Classical Heisenberg spins on the Shastry–Sutherland lattice, with J₁, J₂, J₃, J₄ and J₆

The infinite Shastry–Sutherland lattice has sites (1,−2), (−2,−1), (2,1), (−1,2), repeated with periods (6,0) and (0,6), with metric R² = x² + y². Each site has a classical unit vector S in three dimensions, and H = Σ J Sᵢ·Sⱼ, counting each pair once, with couplings labelled by symmetry class.

class | R² | example | pairs per site
1 | 8 | (4,−1) to (2,1) | 1/2
2 | 10 | (2,1) to (−1,2) | 2
3 | 20 | (−2,−1) to (2,1) | 1
4 | 32 | (1,−2) to (5,2) | 1/2
6 | 36 | (−4,1) to (2,1) | 2

Bound the ground-state energy per site, E₀, for (J₁, J₂, J₃, J₄, J₆) = (10, 6, 3, 1, −1), (3, 2, 1, 1, 1), (8, 7, −2, 3, 3) and (−8, 6, 1, 1, 3).

Decimal bounds are rounded outwards (lower ones down, upper ones up). Gaps come from the printed bounds.

The Luttinger–Tisza method relaxes |S| = 1 on every site to ⟨|S|²⟩ = 1 on average. The energy is then a quadratic form in Fourier modes, so E₀ ≥ min λ(k), where λ is the lowest eigenvalue of Λ = ½ Σ J e^(ik·r), summed over the separations r from one sublattice to another. Here k·r = ux + vy, and the sublattices are those of (2,1), (1,−2), (−1,2) and (−2,−1). The nonzero upper entries are
Λ₁₁ = Λ₂₂ = Λ₃₃ = Λ₄₄ = J₆(cos 6u + cos 6v)
Λ₁₂ = Λ₃₄ = (1/2)J₂(e^(i(−u+3v)) + e^(i(−u−3v)))
Λ₁₃ = Λ₂₄ = (1/2)J₂(e^(i(3u+v)) + e^(i(−3u+v)))
Λ₁₄ = (1/2)J₁ e^(i(2u−2v)) + (1/2)J₃(e^(i(2u+4v)) + e^(i(−4u−2v))) + (1/2)J₄ e^(i(−4u+4v))
Λ₂₃ = (1/2)J₁ e^(i(−2u−2v)) + (1/2)J₃(e^(i(4u−2v)) + e^(i(−2u+4v))) + (1/2)J₄ e^(i(4u+4v))

Symmetric points of the zone, with some exact eigenvalues, are:
k₁ = (0°, 0°): (4J₆ − J₁ − 2J₃ − J₄)/2 (×2), (J₁ − 4J₂ + 2J₃ + J₄ + 4J₆)/2, (J₁ + 4J₂ + 2J₃ + J₄ + 4J₆)/2
k₂ = (30°, 0°)
k₃ = (30°, 30°): (J₁ − 2J₃ + J₄ − 4J₆)/2 (×2), (2J₃ − J₁ − J₄ − 4J₆)/2 (×2)

For (10, 6, 3, 1, −1), in terms of each class's mean C = ⟨Sᵢ·Sⱼ⟩, the energy per site is E = 5C₁ + 12C₂ + 3C₃ + (1/2)C₄ − 2C₆ ≥ −45/2. A squared sum of the spins a, b, c, … of a cluster is never negative, and averaging it over the cluster's symmetry images constrains these means. Brackets give the classes of its pairs. Elaborate squares can do better than simple ones, but are listed only where they match the best bound from λ.
On the triangle a (1,−2), b (−1,2), c (1,4) [bc in class 1; ab in 3; ac in 6], ⟨|b + 2c − a|²⟩ = 6 + 4C₁ − 2C₃ − 4C₆, so L₁ = 3 + 2C₁ − C₃ − 2C₆ ≥ 0.
On the square a (1,−2), b (−2,−1), c (2,1), d (−1,2) [ab, ac, bd, cd in 2; ad, bc in 3], ⟨|a + b + c + d|²⟩ = 4 + 8C₂ + 4C₃, so L₂ = 1 + 2C₂ + C₃ ≥ 0.
On the rhombus a (1,−2), b (4,−1), c (2,1), d (5,2) [bc in 1; ab, ac, bd, cd in 2; ad in 4], ⟨|a + 2b + 2c + d|²⟩ = 10 + 8C₁ + 16C₂ + 2C₄, so L₃ = 5 + 4C₁ + 8C₂ + C₄ ≥ 0. So E + 21/2 = L₁ + 4L₂ + (1/2)L₃ + (1 + C₁) ≥ 0.
In floating point, λ = −21/2, −15/2, −1/2 at the symmetric points. The least found is −21/2, at k₁.
Collinear spins at azimuth k·r + φ on the site at r (one φ for each sublattice), with k = (0°, 0°), φ = (0°, 0°, 180°, 180°), all at polar angle 90° (as whenever none is given), have C = (−1, 0, −1, −1, 1) and E = −21/2. So E₀ = −21/2. Relative to the size of the upper bound, the gaps were 114% (bonds) and 0 (squares). The lower bound used only ⟨|S|²⟩ = 1, so it holds for every mode. The uniform mode has eigenvalue 37/2, so at magnetization M, E ≥ −21/2 + 29M², and a field h ≥ 58, which adds −hM, saturates the spins.

For (3, 2, 1, 1, 1), E = (3/2)C₁ + 4C₂ + C₃ + (1/2)C₄ + 2C₆ ≥ −9.
On the sites of L₃, ⟨|a + b + c + d|²⟩ = 4 + 2C₁ + 8C₂ + 2C₄, so L₄ = 2 + C₁ + 4C₂ + C₄ ≥ 0.
On a (1,−2), b (2,1), c (−1,2), d (1,4) [cd in 1; ab, bc, bd in 2; ac in 3; ad in 6], L₅ = ⟨|a + b + c + 2d|²⟩ = 7 + 4C₁ + 8C₂ + 2C₃ + 4C₆ ≥ 0.
On a (1,−2), b (2,1), c (−1,2), d (5,2), e (1,4) [ce in 1; ab, bc, bd, be in 2; ac, de in 3; ad in 4; ae, cd in 6], L₆ = ⟨|a + b + c + d + e|²⟩ = 5 + 2C₁ + 8C₂ + 4C₃ + 2C₄ + 4C₆ ≥ 0. So E + 27/8 = (1/4)L₄ + (1/4)L₅ + (1/8)L₆ + (1/2)(1 + C₆) ≥ 0.
Here λ = −1, −2.2361, −3 at the symmetric points. The least found is −3.0367, at k = (26°, 26°). A grid of N steps along each reciprocal period misses at most B(2π/N)²/8, where B sums bounds on Λ's second derivatives in those phases. With B = 40/9, the grids N = 8, 64, 8192 (refined only where needed, in interval arithmetic) have the least λ = −3, −3.0363, −3.03665, and so prove E₀ ≥ −3.35, −3.0417, −3.0367. The eigenvector there would need |S|² = (0.22, 1.78, 1.78, 0.22) on the sublattices.
Coplanar spins with k = (30°, 30°), φ = (0°, 0°, −60°, 180°) have C = (−1, 0, 1, −1, −1) and E = −3. So −3.0367 ≤ E₀ ≤ −3. The gaps were 200% (bonds), 13% (squares) and 1.2% (Luttinger–Tisza).

For (8, 7, −2, 3, 3), E = 4C₁ + 14C₂ − 2C₃ + (3/2)C₄ + 6C₆ ≥ −55/2.
On a (1,−2), b (−4,1), c (2,1), d (−1,2), e (1,4) [de in 1; ac, bd, cd, ce in 2; ad in 3; ab, be in a further class 5, with R² = 34; ae, bc in 6], ⟨|2b + 2c + 2d + e − a|²⟩ = 14 + 4C₁ + 16C₂ − 4C₃ + 6C₆, so L₇ = 7 + 2C₁ + 8C₂ − 2C₃ + 3C₆ ≥ 0. So E + 27/2 = (3/2)L₄ + L₇ + (1/2)(1 + C₁) + 3(1 + C₆) ≥ 0.
Here λ = −9/2, −7.4330, −27/2 at the symmetric points. The least found is −27/2, at k₃.
Coplanar spins with k = (30°, 30°), φ = (0°, 0°, −60°, 180°) have C = (−1, 0, 1, −1, −1) and E = −27/2. So E₀ = −27/2. The gaps were 104% (bonds) and 0 (squares).

For (−8, 6, 1, 1, 3), E = −4C₁ + 12C₂ + C₃ + (1/2)C₄ + 6C₆ ≥ −47/2.
On (1,−2), (2,1), (1,4) [ab, bc in 2; ac in 6], L₈ = ⟨|a + b + c|²⟩ = 3 + 4C₂ + 2C₆ ≥ 0.
On the sites of L₅, L₉ = ⟨|a + b − c + 2d|²⟩ = 7 − 4C₁ + 4C₂ − 2C₃ + 4C₆ ≥ 0. So E + 97/8 = (9/4)L₂ + (1/4)L₆ + (1/4)L₈ + (9/8)L₉ ≥ 0.
Here λ = −17/2, −15/2, −21/2 at the symmetric points. The least found is −11.3183, at k = (20.3°, 20.3°). With B = 101/9, the grids N = 8, 64, 8192 have the least λ = −11.2312, −11.3160, −11.3183, and so prove E₀ ≥ −12.10, −11.330, −11.3184. The eigenvector there would need |S|² = (1.14, 0.86, 0.86, 1.14) on the sublattices.
Coplanar spins with k = (20.1°, 20.1°), φ = (0°, 162.2°, −162.2°, 0°) have C = (0.854785, −0.390959, −0.131867, 0.020343, −0.509041) and E ≤ −11.2865. Noncoplanar spins, optimized in the 36-site cell with periods (18,0), (0,18) (directions not listed), have C = (0.85337, −0.39726, −0.12296, 0.02961, −0.49989) and E ≤ −11.2880. So −11.3184 ≤ E₀ ≤ −11.2880. The gaps were 108% (bonds), 7.4% (squares) and 0.27% (Luttinger–Tisza).